Two-electron density-matrix bounds for ClAlO with O–Al–Cl at 135°, (8e, 8o)

The model geometry is linear, with these bond lengths in Å: Al–O 1.60; Al–Cl 2.07. From there the angle O–Al–Cl is set to 135°. H is the Coulomb Hamiltonian of 8 electrons in the 8 natural orbitals of a ¹A′ CASSCF/cc-pVDZ solution, with 15 inner orbitals (12 a′, 3 a″) kept full. This finite model is defined by its integrals in double precision, and its lower bounds say nothing about the continuum.

Orbitals (Cs labels; main atomic weights; outer means beyond the valence shells):
1 (a′): σ(Al–Cl); Cl 3p 67%, Al 3s 14%
2 (a′): on O; O 2p 83%
3 (a″): π(Al–O); O 2p 85%, Al 3p 14%
4 (a′): mixed; O 2p 72%, Al 3p 14%
5 (a′): σ*(Al–O); Al 3s 31%, Al 3p 28%, O 2p 26%, non-valence 11%
6 (a″): π*(Al–O); Al 3p 54%, O 2p 13%, non-valence 31%
7 (a′): σ*(Al–O, Al–Cl); Al 3p 28%, Al 3s 20%, non-valence 34%
8 (a′): partly outer

The determinant Φ with occupations |22220000⟩ lies at −776.2857 hartree. E is H's lowest singlet eigenvalue, in millihartree (mEh) from there, and −E will be called the correlation energy. How closely does each positivity condition bound E, and what does it forbid?

Energy bounds are rounded outwards (lower ones down, upper ones up). The gaps and percentages that follow come from the printed numbers, and are rounded down where marked ≥.

⟨H⟩ is linear in the one- and two-electron density matrices (the moments), so its minimum under conditions that every state obeys is a lower bound, here certified in interval arithmetic. The minimizing moments are called the optimum. With annihilators a, occupations n = a†a and their total N, ⟨B†B⟩ ≥ 0 for any linear combination B of monomials aa (D), a†a† (Q) or a†a (G). For aaa (T1) or a†aa (T2), the three-electron terms cancel in ⟨B†B + BB†⟩ ≥ 0. The moments are spin-invariant, and obey the sum rules ⟨X(N − 8)⟩ = ⟨XS_z⟩ = 0 for X = 1 or a†a. So the 8 electrons form 10 singlet and 18 triplet pairs, as do the 8 holes. The 616 distinct moments fill blocks of these sizes.
operators | A′ | A″
D, Q, spin 0 | 24 | 12
D, Q, spin 1 | 16 | 12
G, spin 0 | 40 | 24
G, spin 1 | 40 | 24
T1, spin 1/2 | 94 | 74
T1, spin 3/2 | 26 | 30
T2, spin 1/2 | 288 | 224
T2, spin 3/2 | 120 | 104

H couples Φ by V = 176 mEh to a function with occupations |22202000⟩ that lies Δ = 813 above it, so those two alone reach about Δ/2 − √(V² + Δ²/4) = −36. Full CI (924 ¹A′ functions) gives a state Ψ with the leading weights |22220000⟩ 0.923, |22202000⟩ 0.021, |22111100⟩ 0.015, |21120110⟩ 0.0085, |21211010⟩ 0.0083, |22020200⟩ 0.0076 and occupations 1.988, 1.968, 1.956, 1.928, 0.074, 0.044, 0.033, 0.010. Ψ proves E ≤ −139.844 and is numerically exact, so a lower bound's gap to that is its own slack. Among cheaper upper bounds, CISD (87 functions) gives −128.8, CISDT (299 functions) gives −130.1 and CISDTQ (625 functions) gives −139.36.

In the ladder, Pauli caps each spin orbital at one electron. An eigenvalue is the least value of a condition's mean square over B with coefficients of norm 1, and the last column has those below −10⁻⁵ of the next two conditions, at each optimum.
conditions | E ≥ | gap | gap over −E | seconds | eigenvalues
D | −5939 | 5799.156 | 4147% | 0.4 | Q −3.0, G −12
D+Pauli | −4331 | 4191.156 | 2997% | 0.4 | Q −1.0, G −6.0
DQ | −930 | 790.156 | 565% | 0.4 | G −1.9, T1 −0.40
DG | −151.21 | 11.366 | 8.1% | 0.6 | Q −0.039, T1 −0.036
DQG | −146.69 | 6.846 | 4.9% | 0.8 | T1 −0.0055, T2 −0.0081
DQG+T1 | −143.93 | 4.086 | 2.9% | 1.7 | T2 −0.0027
DQG+T2 | −140.610 | 0.766 | 0.55% | 10 | –
DQG+T1+T2 | −140.610 | 0.766 | 0.55% | 12 | –

D alone lets orbital 1 [σ(Al–Cl)] hold 3.88 electrons, and Pauli closes 28% of the D gap.

The D+Pauli optimum violates Q, for example on orbital 1 [σ(Al–Cl)]. For B = a†₁↑a†₁↓, B†B = (1−n₁↑)(1−n₁↓) = 1 − n₁↑ − n₁↓ + n₁↑n₁↓ has the mean 0.006 in Ψ, but −0.982 in that optimum. In all, Q closes 81% of the D+Pauli gap. Imposing this inequality alone gives E ≥ −3621, or 21% of the gain from Q.

The DQ optimum violates G, for example on orbitals 1 [σ(Al–Cl)], 4 [mixed] and 5 [σ*(Al–O)]. Take B₁ = a†₁↑a₅↓ and B₂ = a†₁↑a₄↓.
rounded mean of | Ψ | DQ
B₁†B₁ = (1−n₁↑)n₅↓ = n₅↓ − n₁↑n₅↓ | 0.001 | 0.075
B₂†B₂ = (1−n₁↑)n₄↓ = n₄↓ − n₁↑n₄↓ | 0.006 | 0.026
B₁†B₂ = (1 − n₁↑)a†₅↓a₄↓ | 0.000 | −0.315
In the last column the cross term's size exceeds the Cauchy–Schwarz limit √(0.075×0.026) = 0.044. For B = B₁ + B₂, ⟨B†B⟩ = 0.075 + 0.026 − 2×0.315 = −0.529, against 0.007 in Ψ. In all, G closes 99.1% of the DQ gap. Imposing this 2×2 block alone gains next to nothing. All of G on these 3 orbitals gives E ≥ −926, or 0.5% of the gain from G.

The DG optimum violates Q, for example on orbitals 2 [on O], 4 [mixed] and 5 [σ*(Al–O)]. Take B₁ = a†₅↑a†₅↓, B₂ = a†₄↑a†₄↓ and B₃ = a†₂↑a†₂↓.
rounded mean of | Ψ | DG
B₁†B₁ = (1−n₅↑)(1−n₅↓) = 1 − n₅↑ − n₅↓ + n₅↑n₅↓ | 0.950 | 0.944
B₂†B₂ = (1−n₄↑)(1−n₄↓) = 1 − n₄↑ − n₄↓ + n₄↑n₄↓ | 0.024 | 0.026
B₃†B₃ = (1−n₂↑)(1−n₂↓) = 1 − n₂↑ − n₂↓ + n₂↑n₂↓ | 0.007 | 0.007
B₁†B₂ = a₅↓a₅↑a†₄↑a†₄↓ = a†₄↑a†₄↓a₅↓a₅↑ | −0.147 | −0.166
B₁†B₃ = a₅↓a₅↑a†₂↑a†₂↓ = a†₂↑a†₂↓a₅↓a₅↑ | −0.013 | −0.044
B₂†B₃ = a₄↓a₄↑a†₂↑a†₂↓ = a†₂↑a†₂↓a₄↓a₄↑ | 0.003 | −0.007
For B = B₁ + 4B₂ + 3B₃, the last column gives ⟨B†B⟩ = 0.944 + 16×0.026 + 9×0.007 − 8×0.166 − 6×0.044 − 24×0.007 = −0.337, against 0.215 in Ψ. In all, Q closes 40% of the DG gap. Imposing this 3×3 block alone gives E ≥ −150.60, or 13% of the gain from Q. All of Q on these 3 orbitals gives E ≥ −150.50, or 16% of that gain.

The DQG optimum violates T1, for example on orbitals 1 [σ(Al–Cl)], 5 [σ*(Al–O)] and 8 [partly outer]. For B = a₈↑a₅↑a₁↑ (braces are anticommutators), {B†, B} = n₁↑n₅↑n₈↑ + (1−n₁↑)(1−n₅↑)(1−n₈↑) = 1 − n₁↑ − n₅↑ − n₈↑ + n₁↑n₅↑ + n₁↑n₈↑ + n₅↑n₈↑ has the mean 0.0006 in Ψ, but −0.0015 in that optimum. In all, T1 closes 40% of the DQG gap. Imposing this inequality alone gives E ≥ −146.60, or 3.3% of the gain from T1. All of T1 on these 3 orbitals gives E ≥ −146.60, or 3.3% of that gain.

The DQG optimum violates T2, for example on orbitals 3 [π(Al–O)], 5 [σ*(Al–O)] and 6 [π*(Al–O)]. For B = a†₅↓a₆↑a₃↑, {B†, B} = n₃↑(1−n₅↓)n₆↑ + (1−n₃↑)n₅↓(1−n₆↑) = n₅↓ − n₃↑n₅↓ + n₃↑n₆↑ − n₅↓n₆↑ has the mean 0.0012 in Ψ, but −0.0010 in that optimum. In all, T2 closes 89% of the DQG gap. Imposing this inequality alone gains next to nothing. All of T2 on these 3 orbitals gives E ≥ −146.66, or 0.5% of the gain from T2.

The DQG+T1 optimum violates T2, for example on orbitals 2 [on O], 3 [π(Al–O)], 4 [mixed], 6 [π*(Al–O)] and 7 [σ*(Al–O, Al–Cl)]. Take B₁ = a†₂↓a₇↑a₃↑, B₂ = a†₄↓a₆↑a₄↑, B₃ = a†₂↓a₆↑a₂↑ and B₄ = a†₃↓a₆↑a₃↑, with {B₁†, B₂} = 0.
rounded mean of | Ψ | DQG+T1
{B₁†, B₁} = (1−n₂↓)n₃↑n₇↑ + n₂↓(1−n₃↑)(1−n₇↑) = n₂↓ − n₂↓n₃↑ − n₂↓n₇↑ + n₃↑n₇↑ | 0.022455 | 0.025214
{B₂†, B₂} = n₄↑(1−n₄↓)n₆↑ + (1−n₄↑)n₄↓(1−n₆↑) | 0.014540 | 0.015713
{B₃†, B₃} = n₂↑(1−n₂↓)n₆↑ + (1−n₂↑)n₂↓(1−n₆↑) | 0.010879 | 0.011804
{B₄†, B₄} = n₃↑(1−n₃↓)n₆↑ + (1−n₃↑)n₃↓(1−n₆↑) | 0.002079 | 0.002384
{B₁†, B₃} = [(1−n₂↓) + n₂↓]a†₃↑a†₇↑a₆↑a₂↑ = a†₃↑a†₇↑a₆↑a₂↑ | 0.014547 | 0.016231
{B₁†, B₄} = −[n₃↑ + (1−n₃↑)]a†₃↓a†₇↑a₆↑a₂↓ = −a†₃↓a†₇↑a₆↑a₂↓ | −0.003442 | −0.004001
{B₂†, B₃} = [n₆↑ + (1−n₆↑)]a†₂↓a†₄↑a₄↓a₂↑ = a†₂↓a†₄↑a₄↓a₂↑ | −0.001822 | −0.002375
{B₂†, B₄} = [n₆↑ + (1−n₆↑)]a†₃↓a†₄↑a₄↓a₃↑ = a†₃↓a†₄↑a₄↓a₃↑ | −0.003637 | −0.004449
{B₃†, B₄} = [n₆↑ + (1−n₆↑)]a†₂↑a†₃↓a₃↑a₂↓ = a†₂↑a†₃↓a₃↑a₂↓ | −0.002014 | −0.002637
For B = 3B₁ − 4B₂ − 7B₃ − 10B₄, the last column gives ⟨B†B + BB†⟩ = 9×0.025214 + 16×0.015713 + 49×0.011804 + 100×0.002384 − 42×0.016231 + 60×0.004001 − 56×0.002375 − 80×0.004449 − 140×0.002637 = −0.004612, against 0.096300 in Ψ. In all, T2 closes 81% of the DQG+T1 gap. Imposing this 4×4 block alone gains next to nothing. All of T2 on these 5 orbitals gains next to nothing.

The optima's moments, here and above, are uncertified. In this selection, n with no arrow counts both spins, and S is an orbital's spin.
rounded mean of | Ψ | DQG+T1+T2 | DQG+T1 | DQG | DQ
n₁ | 1.988 | 1.988 | 1.988 | 1.986 | 1.244
n₂ | 1.968 | 1.967 | 1.965 | 1.964 | 1.354
n₃ | 1.956 | 1.954 | 1.951 | 1.949 | 1.351
n₄ | 1.928 | 1.927 | 1.923 | 1.919 | 1.396
n₅ | 0.074 | 0.075 | 0.081 | 0.087 | 0.704
n₆ | 0.044 | 0.045 | 0.047 | 0.048 | 0.597
n₇ | 0.033 | 0.034 | 0.035 | 0.036 | 0.631
n₈ | 0.010 | 0.010 | 0.010 | 0.011 | 0.723
a†₅↑a†₅↓a₄↓a₄↑ | −0.147 | −0.148 | −0.153 | −0.162 | −0.184
a†₆↑a†₆↓a₃↓a₃↑ | −0.091 | −0.093 | −0.096 | −0.094 | −0.093
a†₇↑a†₇↓a₂↓a₂↑ | −0.076 | −0.077 | −0.080 | −0.085 | −0.175
S₃·S₆ | −0.016 | −0.015 | −0.017 | −0.016 | −0.190
S₄·S₅ | −0.015 | −0.015 | −0.016 | −0.014 | 0.015

So −140.610 ≤ E ≤ −139.844. CISD provably holds at least 128.8/146.69 ≥ 87.8% of the correlation energy by DQG, and 128.8/140.610 ≥ 91.6% by DQG+T1+T2.